A rational local energy for a well with exponential walls

(a) A particle on the line has H = −d²/dx² + V with V = 2e^(−2x) + 4e^x + (1/4)e^(2x) (ħ²/2m = 1). E₀ is its lowest energy. Bound E₀ by Barta's inequality, with a polynomial factor in the positive function, and by a trial state.
(b) As in (a), with V = 2e^(−2x) + 4e^x + 2e^(2x).
(c) As in (a), with V = 2e^(−2x) + 4e^x + 9e^(2x).

Bounds are rounded outwards (lower ones down, upper ones up). Gaps and percentages come from the rounded numbers as printed.

(a) Put y = e^(−x) > 0, so that y′ = −y and V = 2y² + 4/y + 1/(4y²).

If ψ > 0 and U = Hψ/ψ, the energy of any gψ is ∫ψ²(g′² + Ug²), so E₀ ≥ inf U.

Take ψ = φ = y^(4/3) e^(−4y/3). Then
  ψ′/φ = 4y/3 − 4/3
  ψ″/φ = 16y²/9 − 44y/9 + 16/9
  U = 2y²/9 + 44y/9 − 16/9 + 4/y + 1/(4y²)
  y²(U − 37/5) = 2y⁴/9 + 44y³/9 − 413y²/45 + 4y + 1/4 = (y − 9/10)²(2y²/9 + 238y/45 + 73/450) + y/125 + 593/5000 ≥ 0
so E₀ ≥ 37/5 = 7.4.

Take ψ = (1 − 11y/20 + y²/10)φ with φ = y² e^(−7y/5). It is positive, as y²/10 − 11y/20 + 1 = (1/10)(y − 11/4)² + 39/160. Then
  ψ′/φ = 7y³/50 − 117y²/100 + 61y/20 − 2
  ψ″/φ = 49y⁴/250 − 1169y³/500 + 179y²/20 − 239y/20 + 4
  U = (y⁴/250 + 619y³/500 − 139y²/20 + 247y/20 − 247/40 + 309/(80y) + 1/(4y²))/(1 − 11y/20 + y²/10)
  y²(2y² − 11y + 20)(U − 65/8) = 2y⁶/25 + 619y⁵/25 − 621y⁴/4 + 2691y³/8 − 286y² + 309y/4 + 5 = (y − 5/6)²[y(y − 7/3)²(2y/25 + 379/15) + (3293/900)(y − 4/3)² + 482y/675 + 1408/2025] + 4717y³/5400 + 17y²/432 ≥ 0
so E₀ ≥ 65/8 > 8.12.

Upper bound. The mean energy of any trial state is at least E₀. Take ψ = φ = y³ e^(−3y), so that ψ′/φ = 3y − 3. Averaging over the normalized φ², ⟨yⁿ⁺¹⟩/⟨yⁿ⟩ = (n + 6)/6, so ⟨1/y²⟩ = 9/5, ⟨1/y⟩ = 6/5, ⟨y⟩ = 1 and ⟨y²⟩ = 7/6. Then
  kinetic = ⟨9y² − 18y + 9⟩ = 21/2 − 18 + 9 = 3/2
  potential = ⟨2y² + 4/y + 1/(4y²)⟩ = 7/3 + 24/5 + 9/20 = 91/12
and E₀ ≤ 3/2 + 91/12 = 109/12 < 9.09.

So 8.12 ≤ E₀ ≤ 9.09, a gap of 36% of the zero-point energy (2.73). Numerically (uncertified) E₀ ≈ 8.966. On the same scale the lower bounds 7.40 and 8.12 miss it by 57% and 31%, and the upper by 4.5%.

(b) Put y = e^(−x) > 0, so that y′ = −y and V = 2y² + 4/y + 2/y².

Take ψ = φ = y^(5/3) e^(−4y/3). Then
  ψ′/φ = 4y/3 − 5/3
  ψ″/φ = 16y²/9 − 52y/9 + 25/9
  U = 2y²/9 + 52y/9 − 25/9 + 4/y + 2/y²
  y²(U − 91/10) = 2y⁴/9 + 52y³/9 − 1069y²/90 + 4y + 2 = (y − 11/10)²(2y²/9 + 94y/15 + 41/25) + 19y/750 + 39/2500 ≥ 0
so E₀ ≥ 91/10 = 9.1.

Take ψ = (1 − y/2 + 3y²/40)φ with φ = y^(12/5) e^(−7y/5). It is positive, as 3y²/40 − y/2 + 1 = (1/16)(y − 4)² + y²/80. Then
  ψ′/φ = 21y³/200 − 103y²/100 + 31y/10 − 12/5
  ψ″/φ = 147y⁴/1000 − 2009y³/1000 + 1109y²/125 − 139y/10 + 144/25
  U = (3y⁴/1000 + 1009y³/1000 − 859y²/125 + 71y/5 − 761/100 + 3/y + 2/y²)/(1 − y/2 + 3y²/40)
  y²(3y² − 20y + 40)(U − 89/9) = 3y⁶/25 + 1009y⁵/25 − 22841y⁴/75 + 6892y³/9 − 31498y²/45 + 120y + 80 = (y − 1)²[(y − 17/6)²(3y²/25 + 1032y/25 + 949/100) + 571y/900 + 13739/3600] + 79y/45 ≥ 0
so E₀ ≥ 89/9 > 9.88.

Upper bound. Take ψ = φ = y⁴ e^(−3y), so that ψ′/φ = 3y − 4. Averaging over the normalized φ², ⟨yⁿ⁺¹⟩/⟨yⁿ⟩ = (n + 8)/6, so ⟨1/y²⟩ = 6/7, ⟨1/y⟩ = 6/7, ⟨y⟩ = 4/3 and ⟨y²⟩ = 2. Then
  kinetic = ⟨9y² − 24y + 16⟩ = 18 − 32 + 16 = 2
  potential = ⟨2y² + 4/y + 2/y²⟩ = 4 + 24/7 + 12/7 = 64/7
and E₀ ≤ 2 + 64/7 = 78/7 < 11.15.

So 9.88 ≤ E₀ ≤ 11.15, a gap of 37% of the zero-point energy (3.40). Numerically (uncertified) E₀ ≈ 11.000. On the same scale the lower bounds 9.10 and 9.88 miss it by 56% and 33%, and the upper by 4.4%.

(c) Put y = e^(−x) > 0, so that y′ = −y and V = 2y² + 4/y + 9/y².

Take ψ = φ = y² e^(−4y/3). Then
  ψ′/φ = 4y/3 − 2
  ψ″/φ = 16y²/9 − 20y/3 + 4
  U = 2y²/9 + 20y/3 − 4 + 4/y + 9/y²
  y²(U − 105/8) = 2y⁴/9 + 20y³/3 − 137y²/8 + 4y + 9 = y(y − 3/2)²(2y/9 + 22/3) + (35/8)(y − 10/7)² + 1/14 ≥ 0
so E₀ ≥ 105/8 > 13.12.

Take ψ = (1 − y/2 + 2y²/25)φ with φ = y³ e^(−7y/5). It is positive, as 2y²/25 − y/2 + 1 = (2/25)(y − 25/8)² + 7/32. Then
  ψ′/φ = 14y³/125 − 11y²/10 + 17y/5 − 3
  ψ″/φ = 98y⁴/625 − 553y³/250 + 513y²/50 − 89y/5 + 9
  U = (2y⁴/625 + 303y³/250 − 413y²/50 + 453y/25 − 257/25 − 1/(2y) + 9/y²)/(1 − y/2 + 2y²/25)
  y²(4y² − 25y + 50)(U − 14) = 4y⁶/25 + 303y⁵/5 − 469y⁴ + 1256y³ − 1214y² − 25y + 450 = (y − 3/2)²[(y − 5/2)²(4y²/25 + 1547y/25 + 457/25) + 4(y − 22/5)² + 3y/50 + 271/100] + 16(y − 7/8)² + 291y/400 + 7/20 ≥ 0
so E₀ ≥ 14.

Upper bound. Take ψ = φ = y⁵ e^(−3y), so that ψ′/φ = 3y − 5. Averaging over the normalized φ², ⟨yⁿ⁺¹⟩/⟨yⁿ⟩ = (n + 10)/6, so ⟨1/y²⟩ = 1/2, ⟨1/y⟩ = 2/3, ⟨y⟩ = 5/3 and ⟨y²⟩ = 55/18. Then
  kinetic = ⟨9y² − 30y + 25⟩ = 55/2 − 50 + 25 = 5/2
  potential = ⟨2y² + 4/y + 9/y²⟩ = 55/9 + 8/3 + 9/2 = 239/18
and E₀ ≤ 5/2 + 239/18 = 142/9 < 15.78.

So 14.00 ≤ E₀ ≤ 15.78, a gap of 39% of the zero-point energy (4.52). Numerically (uncertified) E₀ ≈ 15.646. On the same scale the lower bounds 13.12 and 14.00 miss it by 56% and 36%, and the upper by 3.0%.